16 free fermions in a polyomino of 15 squares

· A B · · ·
C D E F G ·
H I J K L M
· N O · · ·

A to O are unit squares. Spinless fermions fill the lowest 16 levels λₙ of the continuum −∇² in their union, which has hard walls. Bound each level and the total energy. Is Weyl's two-term formula a bound?

Bounds are rounded outwards (lower ones down, upper ones up). Gaps and percentages come from the printed numbers.

With area 15, the Li–Yau bound on the sum is 2π×16²/15 ≥ 107.2. Cutting the region into rectangles, and freeing each side that isn't entirely wall, lowers every level. A rectangle's levels are π² times the sum of (half-waves/length)² along x and y:

piece | size | hard on | levels/π²
ABDEIJNO | 2×4 | bottom, top | 0 + (1/4)² = 1/16; 0 + (1/2)² = 1/4; (1/2)² + (1/4)² = 5/16; (1/2)² + (1/2)² = 1/2; 0 + (3/4)² = 9/16; (1/2)² + (3/4)² = 13/16; 0 + 1 = 1; 1 + (1/4)² = 17/16; (1/2)² + 1 = 5/4; 1 + (1/2)² = 5/4; too high: 0 + (5/4)² = 25/16
CH | 1×2 | left, bottom, top | (1/2)² + (1/2)² = 1/2; (1/2)² + 1 = 5/4; too high: (1/2)² + (3/2)² = 5/2
FGKL | 2×2 | bottom, top | 0 + (1/2)² = 1/4; (1/2)² + (1/2)² = 1/2; 0 + 1 = 1; (1/2)² + 1 = 5/4; 1 + (1/2)² = 5/4; too high: 1 + 1 = 2
M | 1×1 | right, bottom, top | (1/2)² + 1 = 5/4; too high: (3/2)² + 1 = 13/4

Hard partitions raise every level:

piece | size | levels/π²
ABDEIJNO | 2×4 | (1/2)² + (1/4)² = 5/16; (1/2)² + (1/2)² = 1/2; (1/2)² + (3/4)² = 13/16; 1 + (1/4)² = 17/16; (1/2)² + 1 = 5/4; 1 + (1/2)² = 5/4; 1 + (3/4)² = 25/16; (1/2)² + (5/4)² = 29/16; 1 + 1 = 2; too high: (3/2)² + (1/4)² = 37/16
CH | 1×2 | 1 + (1/2)² = 5/4; 1 + 1 = 2; too high: 1 + (3/2)² = 13/4
FGKL | 2×2 | (1/2)² + (1/2)² = 1/2; (1/2)² + 1 = 5/4; 1 + (1/2)² = 5/4; 1 + 1 = 2; too high: (1/2)² + (3/2)² = 5/2
M | 1×1 | 1 + 1 = 2; too high: 1 + 2² = 5

Crouzeix–Raviart levels μₙ on triangles of diameter at most h give 1/λₙ ≤ 1/μₙ + (0.1893h)² (Liu). This proves λ₁₈ ≥ 20.7, which lets the Lehmann–Goerisch method turn 17 piecewise polynomial Ritz functions into lower bounds. Level by level, there are four lower bounds and two upper ones:

n | ≥ cut | ≥ enclosing 6×4 box | ≥ Liu | ≥ Lehmann | ≤ Ritz | ≤ partitioned
1 | 0.61 | 0.89 | 1.78 | 1.80309 | 1.80311 | 3.09
2 | 2.46 | 1.71 | 3.62 | 3.64606 | 3.64608 | 4.94
3 | 2.46 | 2.74 | 4.45 | 4.50098 | 4.50100 | 4.94
4 | 3.08 | 3.08 | 5.31 | 5.36045 | 5.36047 | 8.02
5 | 4.93 | 3.56 | 7.02 | 7.07532 | 7.07534 | 10.49
6 | 4.93 | 4.93 | 8.63 | 8.72625 | 8.72628 | 12.34
7 | 4.93 | 5.00 | 9.34 | 9.49750 | 9.49758 | 12.34
8 | 5.55 | 5.82 | 10.45 | 10.58267 | 10.58273 | 12.34
9 | 8.01 | 6.64 | 10.86 | 10.98584 | 10.98590 | 12.34
10 | 9.86 | 6.85 | 11.90 | 12.03753 | 12.03759 | 12.34
11 | 9.86 | 7.47 | 13.25 | 13.44372 | 13.44381 | 15.43
12 | 10.48 | 8.01 | 14.45 | 14.68658 | 14.68669 | 17.89
13 | 12.33 | 9.32 | 14.71 | 14.93105 | 14.93114 | 19.74
14 | 12.33 | 9.93 | 15.91 | 16.16452 | 16.16474 | 19.74
15 | 12.33 | 10.14 | 16.61 | 16.88534 | 16.88568 | 19.74
16 | 12.33 | 10.48 | 17.02 | 17.28216 | 17.28299 | 19.74

Below, bracketing sums the cut and partitioned columns, and the finer Liu row and the last row sum theirs. The other rows are separate runs. Rows with a polynomial degree use Lehmann–Goerisch and Ritz, on meshes that are plain or graded towards the re-entrant corners. Liu's totals are compared with the last upper bound.

method | size | total ≥ | total ≤ | gap/upper | time
bracketing | 4 and 4 pieces | 116 | 206 | 44% | –
Liu, h = 0.50 | 340 edges | 140.4 | – | 16% | 80 ms
Liu, h = 0.13 | 5680 edges | 165.3 | – | 1.4% | 1.1 s
degree 2 | 101 functions | no bound, as Ritz value 17 is 23.44 | 177.0 | – | 10 ms
degree 3 | 241 functions | 165.0 | 168.5 | 2.1% | 50 ms
degree 3, graded | 751 functions | 166.6 | 168.0 | 0.83% | 0.1 s
degree 5, graded | 3601 functions | 167.6090 | 167.6112 | 0.0013% | 0.4 s

With perimeter 20, Weyl's (15λ − 20√λ)/(4π) = n − 1/2 gives 2.55, 3.88, 5.11, 6.27, 7.40, 8.49, 9.57, 10.6, 11.7, 12.7, 13.7, 14.8, 15.8, 16.8, 17.8, 18.8. It is over 0.6% too high for n = 1, 2, 3, 4, 5, 7, 9, 10, 11, 12, 13, 14, 15 and 16 and over 0.6% too low for n = 6, so it bounds the levels from neither side. Its total is 176.